Enclosing the natural occupation numbers of BeSi⁺

BeSi⁺ has a bond of 2.29 Å, with z pointing from Be to Si. Ĥ is the Coulomb Hamiltonian of 5 electrons (12 more are frozen) in 8 orbitals: 5σ² 6σ² 2π¹ of Hartree–Fock (ROHF) in cc-pVTZ, and the 5 virtual combinations closest to the ANO-RCC-MB space. Its rounded integrals define a finite-basis problem, not the continuum one. Energies are in mEh, with totals counted from E(ROHF) = −303.195 Eh. The spin-averaged Fock levels are 5σ −803 (74% on Si), 6σ −548 (59% on Si), 2π −330/−209, 7σ −219 (78% on Be), 3π −104/−91 and 8σ 90 (54% on Be). Percentages are uncertified weights of orbitals on atoms and, below, of vectors in excitations i → a of the ROHF determinant (only the largest are listed).

ψ is the lowest of 252 ²B₁ states (in C₂v), and n₁ ≥ … ≥ n₈ are the eigenvalues of its spin-summed one-electron density matrix. Given sharp floors L under its energy and β under the next level, bound them from the energies E and occupations of trial states φ: configuration interaction truncated by excitation rank. Bounds are rounded outwards. Widths are taken from the printed bounds; other table entries, intermediate steps and diagnostics use unrounded values.

As an exception, sums of occupations come from their rounded bounds. The margin (±) from Weyl's inequality is rounded up.

The second ²B₁ level (76% 6σ → 7σ), rounded down, is β = 36. A verified Cholesky factorization of Ĥ − β plus a rank-one term proves that only ψ lies below it (this step needs the whole matrix, and is not timed below). A converged Temple bound gives L ≈ −52.7923. By Eckart, the angle between φ and ψ has sin²θ ≤ (E − L)/(β − L). Half of any orbital's occupation is a probability, sin²α, and no measurement separates two states by more than their angle, so α moves by at most θ. By min–max this holds for each n_k.

CISD lies 3.0248 above L, so θ ≤ arcsin √(3.0248/88.792) ≈ 0.1857. Its n₄ = 0.0824 has α = 0.2044, so ψ's lies between 2 sin²(0.2044 − θ) and 2 sin²(0.2044 + θ), in [0.0007, 0.2892]. Its n₂ = 1.8715 has α = 1.3145, so ψ's lies between 2 sin²(1.3145 − θ) and 2 sin²(1.3145 + θ), in [1.634, 1.991]. Weyl's inequality with the trace distance gives only n₄ = 0.0824 ± 0.370, which does not even prove it positive. The last column divides by the uncertified true n₄ = 0.0975.
φ | dimension | ms to find φ | E − L | θ ≤ | true θ (uncertified) | n₂ of φ | of ψ | n₄ of φ | of ψ | width/n₄
ROHF | 1 | <0.1 | 52.8 | 0.881 | 0.36 | 2 | [0.810, 2] | 0 | [0, 1.190] | 12
CIS | 10 | 0.2 | 51.6 | 0.867 | 0.35 | 1.9943 | [0.734, 2] | 0.0057 | [0, 1.266] | 13
CISD | 60 | 0.3 | 3.02 | 0.186 | 0.062 | 1.8715 | [1.634, 1.991] | 0.0824 | [0.0007, 0.2892] | 3.0
CISDT | 154 | 1 | 1.43 | 0.128 | 0.037 | 1.8587 | [1.701, 1.961] | 0.0919 | [0.015, 0.227] | 2.2
CISDTQ | 233 | 2 | 0.0196 | 0.0149 | 0.0035 | 1.8493 | [1.833, 1.865] | 0.0973 | [0.084, 0.111] | 0.28

With CISDTQ's θ ≤ 0.0149:
occupation | φ's natural orbital | in φ | α | in ψ
n₁ | 100% 5σ | 1.9567 | 1.4231 | [1.947, 1.965]
n₂ | 100% 6σ | 1.8493 | 1.2927 | [1.833, 1.865]
n₃ | 100% 2π | 0.9847 | 0.7778 | [0.955, 1.015]
n₄ | 95% 7σ | 0.0973 | 0.2224 | [0.084, 0.111]
n₅ | 94% 2π | 0.0445 | 0.1497 | [0.036, 0.054]
n₆ | 100% 3π | 0.0360 | 0.1346 | [0.028, 0.045]
n₇ | 94% 3π | 0.0195 | 0.0990 | [0.014, 0.026]
n₈ | 96% 8σ | 0.0119 | 0.0773 | [0.0077, 0.0170]

The weak occupations, from n₄ on, add up to [0.169, 0.253], while 5 less the others gives [0.15, 0.27]. Between 0.02 and 1.98, a common rule for choosing active orbitals, lie n₁ to n₆, and n₇ remains undecided. Lowering L by 0.1 would widen n₄ to [0.068, 0.132], by 1 to [0.026, 0.210] and by 10 to [0, 0.541].

Varying Be–Si, with new orbitals, CISDTQ gives:
Be–Si | E − L | β − L | θ ≤ | n₂ of φ | of ψ | n₄ of φ | of ψ
2.00 Å | 0.0293 | 92 | 0.0179 | 1.8641 (6σ) | [1.845, 1.882] | 0.0757 (7σ) | [0.062, 0.090]
2.29 Å | 0.0196 | 89 | 0.0149 | 1.8493 (6σ) | [1.833, 1.865] | 0.0973 (7σ) | [0.084, 0.111]
2.70 Å | 0.00724 | 85 | 0.00923 | 1.8311 (6σ) | [1.820, 1.842] | 0.1099 (7σ) | [0.101, 0.119]
3.10 Å | 0.00294 | 81 | 0.00601 | 1.8285 (6σ) | [1.821, 1.836] | 0.0990 (7σ) | [0.093, 0.105]
3.70 Å | 0.000562 | 81 | 0.00264 | 1.8257 (6σ) | [1.8226, 1.8287] | 0.0786 (7σ) | [0.0765, 0.0807]